Second-order bounds on the C2–C3 spin correlation in heptafulvene

Heptafulvene, C₈H₈, is the planar ring C(CH₂)–CH–CH–CH–CH–CH–CH, numbered 1 to 7 in that order, with C8 on C1. The ring atoms lie on a circle in the yz plane, with z pointing from its centre to C1 and numbers increasing from +z towards +y, and outside bonds are radial (120° angles within substituents). Its bonds, and their symmetric copies, are C1–C2 = 1.47, C2–C3 = 1.36, C3–C4 = 1.45, C4–C5 = 1.36, C1–C8 = 1.37 and C–H = 1.09 Å. Ĥ is the Coulomb Hamiltonian of 8 π electrons (48 more are frozen) in 8 orbitals: π₁² π₂² π₃² π₄² of Hartree–Fock (RHF) in cc-pVDZ, and the 4 virtual π combinations closest to the STO-3G space. Its rounded integrals define a finite-basis problem, not the continuum one. Energies are in Eh, with totals counted from E(RHF) = −307.557 Eh. The Fock levels are π₁ −0.496 (17% on C1), π₂ −0.404 (25% on C1), π₃ −0.386 (26% each on C3 and C6), π₄ −0.257 (30% on C8), π₅ 0.162 (22% each on C2 and C7), π₆ 0.204 (34% on C8), π₇ 0.416 (27% each on C4 and C5) and π₈ 0.430 (34% on C1). Percentages are uncertified weights of orbitals on atoms and, below, of vectors in excitations i → a of the RHF determinant (only the largest are listed).

ψ is the lowest of 900 ¹A₁ states (in C₂v), and A is the C2–C3 spin correlation, the scalar product of the π spins on the two atoms, averaged over its C₂v images. Operators are projected on these states. Atomic orbitals are the valence STO-3G functions, projected on the active orbitals and Löwdin-orthogonalized. Enclose ⟨A⟩ in ψ with a width quadratic in the error of the trial states φ: the normalized Møller–Plesset wavefunctions through a given order. A sharp floor under the second level may be used. Bounds are rounded outwards. Widths are taken from the printed bounds; other table entries, intermediate steps and diagnostics use unrounded values.

As exceptions, shares of the width and ratios quoted in the text come from the printed numbers. The bound s on the sine of φ's angle to ψ is rounded up.

On the ¹A₁ states, verified factorizations give A₋ = −0.75 ≤ A ≤ A₊ = 0.25. The second ¹A₁ level (22% π₄ → π₆), rounded down, is β = 0.171. A verified Cholesky factorization of Ĥ − β plus a rank-one term proves that only ψ lies below it (this step needs the whole matrix, and is not timed below). Let E and a be the means in φ, r = (Ĥ − E)φ, σ = ‖r‖ and f = (A − a)φ. By Temple and Eckart, the sine of φ's angle to ψ is at most s = σ/√(σ² + (β − E)²).

For x ⊥ φ, subtracting [Ĥ, |x⟩⟨φ| − |φ⟩⟨x|] from A leaves ⟨A⟩ unchanged since ψ is an eigenstate (the hypervirial theorem). In φ, the mean becomes a′ = a − 2⟨r, x⟩ and the spread ρ = ‖f − Kx‖, where K is Ĥ − E projected off φ. Splitting ψ along and across φ then puts ⟨A⟩ between a′ ∓ 2sρ + s²(A∓ − a′ ∓ 2σ‖x‖), and solving Kx ≈ f removes the term linear in s.

Order 6 has E = −0.1017 and σ = 0.008602, so s = 0.008602/√(0.008602² + 0.2727²) ≈ 0.0316. It has a = −0.41960, ‖f‖ = 0.2681 and ⟨r, f⟩ = 0.000440. On f, K has mean 0.67998 and root mean square 0.72931, so the best multiple is x = (0.67998/0.72931²) f = 1.28 f, with ρ = 0.2681×√(1 − (0.67998/0.72931)²) ≈ 0.0969. With x minimizing ρ among m vectors f, Kf, …:
m | ms | ρ | ‖x‖ | a′ | 2sρ | lower | upper
0 | – | 0.268 | 0 | −0.41960 | 0.0169 | −0.437 | −0.402
1 | 5 | 0.0969 | 0.343 | −0.42072 | 0.00611 | −0.428 | −0.413
2 | 20 | 0.0451 | 0.455 | −0.42071 | 0.00284 | −0.4239 | −0.4171
4 | 37 | 0.0131 | 0.517 | −0.42050 | 0.000825 | −0.4217 | −0.4190
8 | 57 | 0.00140 | 0.528 | −0.42042 | 8.85×10⁻⁵ | −0.4209 | −0.4196
16 | 79 | 1.60×10⁻⁵ | 0.528 | −0.42042 | 1.01×10⁻⁶ | −0.4208 | −0.4197

At m = 16 the bounds are −0.42042 − 1.01×10⁻⁶ − 0.000994×(0.330 + 0.0091) and −0.42042 + 1.01×10⁻⁶ + 0.000994×(0.670 + 0.0091). The two terms in ρ are then 0.18% of the width, against 97% at m = 0. The last x is 15% π₃ → π₅, 11% π₂ → π₆ and 10% π₄ → π₆, and its largest contributions to a′ − a are 0.00014 (π₁ π₃ → π₅ π₆), 0.00013 (π₃ → π₅) and 0.00012 (π₄ → π₆).

Diagonalization gives −0.420411, from which these errors are counted. Each row uses the first m within 15% of its best width (before clipping to A's range), and the last column divides its width by 0.122, the distance from RHF's −0.298 to the uncertified true −0.420 (A₋ or A₊ marks a bound no better than that):
φ | dimension | σ | s | error of a | of the last a′ | width at m = 0 | m used | lower | upper | relative width
RHF | 1 | 0.272 | 0.847 | 0.12 | −0.030 | 1.0 | 1 | A₋ | A₊ | 8.2
order 1 | 81 | 0.126 | 0.452 | 0.060 | −0.0028 | 0.70 | 4 | −0.54 | −0.23 | 2.5
order 2 | 611 | 0.0718 | 0.261 | 0.031 | −0.00040 | 0.36 | 8 | −0.450 | −0.368 | 0.67
order 3 | 891 | 0.0432 | 0.158 | 0.015 | −7.9×10⁻⁵ | 0.20 | 8 | −0.431 | −0.402 | 0.24
order 4 | 900 | 0.0258 | 0.0944 | 0.0069 | −2.6×10⁻⁵ | 0.12 | 8 | −0.424 | −0.413 | 0.090
order 6 | 900 | 0.00860 | 0.0316 | 0.00081 | −7.4×10⁻⁶ | 0.035 | 16 | −0.4208 | −0.4197 | 0.0090
order 8 | 900 | 0.00262 | 0.00961 | −0.00026 | −1.6×10⁻⁶ | 0.011 | 16 | −0.420444 | −0.420350 | 0.00077

From order 1 to order 8, s falls 47-fold, the plain width 64-fold and the corrected one 3300-fold. The RHF value, −0.2984905, is first excluded by order 2, and order 8 proves that correlation in this space lowers ⟨A⟩ by 0.121859 to 0.121954. ⟨A⟩ is negative, as order 1 is the first to prove. Since separable states of two orbitals cannot go below −1/4, these two are entangled.